A particle in a dodecomino

A B · · ·
· C D E F
· G H I ·
J K L · ·

A to L are unit squares. Bound the lowest eigenvalue λ of the continuum −∇² in the lettered region, with ψ = 0 on its walls. How much does λ rise when one square is removed?

Bounds, including those on each rise, are rounded outwards (lower ones down, upper ones up). Gaps and rises come from the printed bounds.

Enlarging the region lowers λ, so the enclosing 5×4 box gives λ ≥ π²(1/25 + 1/16) ≥ 1.011. Rounding it into a disc of the same area 12 also lowers it (Faber–Krahn), so λ ≥ 2.4048²π/12 ≥ 1.514. Along a wall-to-wall chord of length ℓ, the kinetic energy is at least π²/ℓ² per unit probability. Summed over the axis-parallel chords through a point, 1/ℓ² is 1/16 + 1/16 = 1/8 in C; 1/16 + 1/9 = 25/144 in D, G and K; 1/9 + 1/9 = 2/9 in H and L; 1/16 + 1/4 = 5/16 in B and E; 1/9 + 1/4 = 13/36 in I; 1/16 + 1 = 17/16 in F; and no less in A and J. So λ ≥ π²/8 ≥ 1.233.

The inscribed 3×2 rectangle CDEGHI gives λ ≤ 13π²/36 ≤ 3.565. A better trial state mixes the normalized ground states of two rectangles, each extended by zero: u₁ on CDEGHI (3×2, level 3.565) and u₂ on CDGHKL (2×3, level 3.565). Where they overlap, (∫uᵢuⱼ, ∫∇uᵢ·∇uⱼ) is (0.656, 1.44) for u₁u₂. These are rounded to the safe side, and ψ = u₁ + u₂ has ∫ψ² ≥ 3.312 and ∫|∇ψ|² ≤ 10.01, so λ ≤ 3.023.

Hersch's method gives each shared edge its own number p, and adds p∫ψ² over that edge to the energy on one side and −p∫ψ² on the other, which changes nothing in total. Each square then separates into intervals with these Robin coefficients at their ends (∞ at walls), and λ is at least the lowest square's level. The table gives each interval's two coefficients and its ground state, with rounded constants and coordinates measured within the square, and adds up the exact levels, each rounded down.

square | x ends: ground state | y ends: ground state | level ≥
A | (∞, −2.74): sinh(2.72x) | (∞, ∞): sin(πy) | −7.378 + 9.869 = 2.491
B | (2.74, ∞): sin(2.42(1−x)) | (−1.93, ∞): sinh(1.83(1−y)) | 5.848 − 3.364 = 2.484
C | (∞, −0.22): sin(1.42x) | (−0.42, 1.93): sin(0.678(1−y) + 0.34) | 2.007 + 0.460 = 2.467
D | (0.22, 0.6): cos(0.860x − 0.25) | (−0.35, ∞): sin(1.31(1−y)) | 0.739 + 1.715 = 2.454
E | (−0.6, 2.74): sin(0.536(1−x) + 0.19) | (−0.14, ∞): sin(1.48(1−y)) | 0.287 + 2.179 = 2.466
F | (−2.74, ∞): sinh(2.72(1−x)) | (∞, ∞): sin(πy) | −7.378 + 9.869 = 2.491
G | (∞, −0.36): sin(1.30x) | (0.4, 0.42): cos(0.876y − 0.43) | 1.692 + 0.766 = 2.458
H | (0.36, 1.09): cos(1.10x − 0.32) | (1.18, 0.35): cos(1.12y − 0.81) | 1.206 + 1.246 = 2.452
I | (−1.09, ∞): sinh(0.524(1−x)) | (∞, 0.14): sin(1.66y) | −0.275 + 2.739 = 2.464
J | (∞, −2.74): sinh(2.72x) | (∞, ∞): sin(πy) | −7.378 + 9.869 = 2.491
K | (2.74, −0.3): sin(0.932x + 0.33) | (∞, −0.4): sin(1.26y) | 0.867 + 1.598 = 2.465
L | (0.3, ∞): sin(1.74(1−x)) | (∞, −1.18): sinh(0.748y) | 3.032 − 0.560 = 2.472

Hence λ ≥ 2.452, set by H. Subdividing tightens this. Each row below uses the optimal p on its grid for the lower bound, and Rayleigh–Ritz with piecewise biquadratic functions for the upper one. Graded parts grow as 1:3:5:… from both ends.

parts per side | numbers p | functions | lower | upper | gap/upper | time
1 | 14 | 29 | 2.459 | 2.673 | 8.0% | 8 ms
2 equal | 76 | 153 | 2.539 | 2.645 | 4.0% | 20 ms
4 equal | 344 | 689 | 2.586 | 2.637 | 1.9% | 40 ms
8 equal | 1456 | 2913 | 2.611 | 2.633 | 0.84% | 0.1 s
8 graded | 1456 | 2913 | 2.619 | 2.631 | 0.46% | 0.2 s
16 graded | 5984 | 11969 | 2.6273 | 2.6305 | 0.12% | 0.8 s

The certificate's 2.452 closes 84% of the gap between Faber–Krahn's 1.514 and the upper bound 2.6305.

Removing a square can only raise λ. The same method encloses the new level, here for seven of the squares, favouring the well-occupied ones, beside the (uncertified) probability that each held before. Rises are measured from [2.6273, 2.6305].

removed | probability | lower | upper | rise
C, which cuts off AB | 7.8% | 3.582 | 3.598 | 36% to 37%
D | 17% | 4.283 | 4.295 | 62% to 64%
E, which cuts off F | 5.1% | 3.153 | 3.161 | 19% to 21%
G | 17% | 4.277 | 4.290 | 62% to 64%
H | 35% | 7.458 | 7.498 | 183% to 186%
J | <0.1% | 2.654 | 2.660 | 0.89% to 1.3%
L | 5.8% | 3.336 | 3.342 | 26% to 28%